Exactly solvable pieces for the mixed-spin (1, 3/2) Heisenberg model on a modulated diamond lattice, J = (1/4, 1/2, 1, 1/2)

Spins 1 (A and C sites) and 3/2 (B sites) sit on an infinite diamond lattice with a periodic pattern of couplings. Its 3D cell has eight sites (A1 to A4, B1, B2, C1, C2), and B2(0,0,1) is B2 shifted by (0,0,1) cells. Each cell's 16 bonds form four symmetry classes:
class 1, J₁ = 1/4: A1–B2, A2–B1, A3–B1, A4–B2(0,0,1) (making three-site paths)
class 2, J₂ = 1/2: B1–C2(0,−1,0), B1–C2(1,−1,0), B2–C1(0,1,0), B2–C1(−1,1,0) (making chains)
class 3, J₃ = 1: A1–C2, A2–C1, A3–C1(0,0,1), A4–C2 (making three-site paths)
class 4, J₄ = 1/2: A1–A2, A1–A2(−1,0,0), A3–A4, A3–A4(1,0,0) (making chains)
H = Σ J Sᵢ·Sⱼ counts each bond once, with ħ = 1. Bound the ground-state energy per site, e.

Decimal bounds are rounded outwards (lower ones down, upper ones up). Gaps and percentages come from the printed numbers.

Let cₖ be the mean of ⟨S·S⟩ over class k. The classes have 1/2, 1/2, 1/2 and 1/2 bonds per site, so e = (1/8)c₁ + (1/4)c₂ + (1/2)c₃ + (1/4)c₄. An operator inequality on a small piece, averaged over its symmetry copies, constrains c₁, c₂, c₃ and c₄ in any state. Minimizing e under such constraints gives a lower bound. A piece's sites are numbered as listed, and a sum of spins shares its letter with its quantum number.

Single bonds allow −5/2 ≤ c₁, c₂ ≤ 3/2 for spins 1 and 3/2 and −2 ≤ c₃, c₄ ≤ 1 for spins 1 and 1, so e ≥ −39/16, with the optimum c = (−5/2, −5/2, −2, −2).

Stars.
(a) On the three-arm star {C1, A2, A3(0,0,−1), B2(0,−1,0)}, K = S₂+S₃+S₄ and T = S₁+K give S₁·K = (1/2)T(T+1) − (1/2)K(K+1) − 1, with minimum −9/2 at (K, T) = (7/2, 5/2) (next −7/2 at (5/2, 3/2), then −5/2 at (3/2, 1/2)). Its bonds 1–4 (class 2) and 1–2, 1–3 (class 3) give c₂ + 2c₃ ≥ −9/2, which the last optimum's −13/2 violates.
(b) On the four-arm star {C1, A2, A3(0,0,−1), B2(0,−1,0), B2(1,−1,0)}, K = S₂+S₃+S₄+S₅ and T = S₁+K give S₁·K = (1/2)T(T+1) − (1/2)K(K+1) − 1, with minimum −6 at (K, T) = (5, 4) (next −5 at (4, 3), then −4 at (3, 2)). Its bonds 1–4, 1–5 (class 2) and 1–2, 1–3 (class 3) give 2c₂ + 2c₃ ≥ −6, which the last optimum's −9 violates.
(c) On the four-arm star {A1, A2, C2, A2(−1,0,0), B2}, K = S₂+S₃+S₄+S₅ and T = S₁+K give S₁·K = (1/2)T(T+1) − (1/2)K(K+1) − 1, with minimum −11/2 at (K, T) = (9/2, 7/2) (next −9/2 at (7/2, 5/2), then −7/2 at (5/2, 3/2)). Its bonds 1–5 (class 1), 1–3 (class 3) and 1–2, 1–4 (class 4) give c₁ + c₃ + 2c₄ ≥ −11/2, which the last optimum's −17/2 violates.
By (a), (b) and (c), e = (1/8)(c₂ + 2c₃) + (1/16)(2c₂ + 2c₃) + (1/8)(c₁ + c₃ + 2c₄) ≥ −9/16 − 3/8 − 11/16 = −13/8, now at c = (−2, −3/2, −3/2, −1).

Trial states give upper bounds.
Put A2, A3, B2 and C2 down and A1, A4, B1 and C1 up in every cell. Then 4 of 4, 4 of 4, 4 of 4 and 4 of 4 bonds are antiparallel, so c = (−3/2, −3/2, −1, −1) and e ≤ −21/16 = −1.3125.
On each antiparallel bond, with i up and j down, now apply exp(−2iθ SˣᵢSʸⱼ), and write s = sin θ, u = cos θ. These gates commute, and a partner of spin S shortens a site's mean spin by u^(2S). Summing 2S over a site's partners gives m = 9 (A1, A2, A3, A4), 8 (B1, B2) and 10 (C1, C2). With g = uᵐ⁻¹, a gated bond's ⟨S·S⟩ is multiplied by gᵢgⱼ + s(gᵢ + gⱼ):
  c₁ = −(3/2)u¹⁵ − (3/2)su⁷ − (3/2)su⁸
  c₂ = −(3/2)u¹⁶ − (3/2)su⁷ − (3/2)su⁹
  c₃ = −u¹⁷ − su⁸ − su⁹
  c₄ = −u¹⁶ − 2su⁸
At s = 0.11, c ≈ (−1.6844, −1.6751, −1.1106, −1.1167) and e ≤ −1.4638.

Each row keeps the pieces above it, except in the last column. Gaps run from the exact fractions above to the −1.4638 of the gated state, relative to its magnitude.
pieces added | inequalities kept for these pieces (the strongest for each left side) | e ≥ | gap | e ≥ from these and single bonds
single bonds | 8 | −2.4375 | 67% | −2.4375
stars | 17 | −1.6250 | 11% | −1.6250
Of the inequalities kept in all rows together, 14 aren't printed above, as no bound in the table needs them.

So −1.6250 ≤ e ≤ −1.4638. The gated state leaves slack 0.6037 in (a), 0.4286 in (b) and 0.4716 in (c). Multiplied by 1/8, 1/16 and 1/8, that is 46.8%, 16.6% and 36.6% of the gap of 0.1612. With e ≤ −1.4638, the inequalities above force c₁ ≤ 1.290; c₂ ≤ −0.105; c₃ ≤ −0.403; c₄ ≤ −0.105.

Varying J₂ alone also uses:
  2c₃ ≥ −3, from equal weights on the two-arm star {C1, A2, A3(0,0,−1)}
  c₁ + 2c₄ ≥ −9/2, from equal weights on the three-arm star {A1, A2, A2(−1,0,0), B2}
  2c₂ + c₃ ≥ −5, from equal weights on the three-arm star {C1, A2, B2(0,−1,0), B2(1,−1,0)}
The bound is then a broken line:
J₂ | optimal c | e ≥
0 to 3/4 | (−2, −3/2, −3/2, −1) | −5/4 − (3/4)J₂
3/4 to 2 | (−7/4, −2, −1, −11/8) | −17/16 − J₂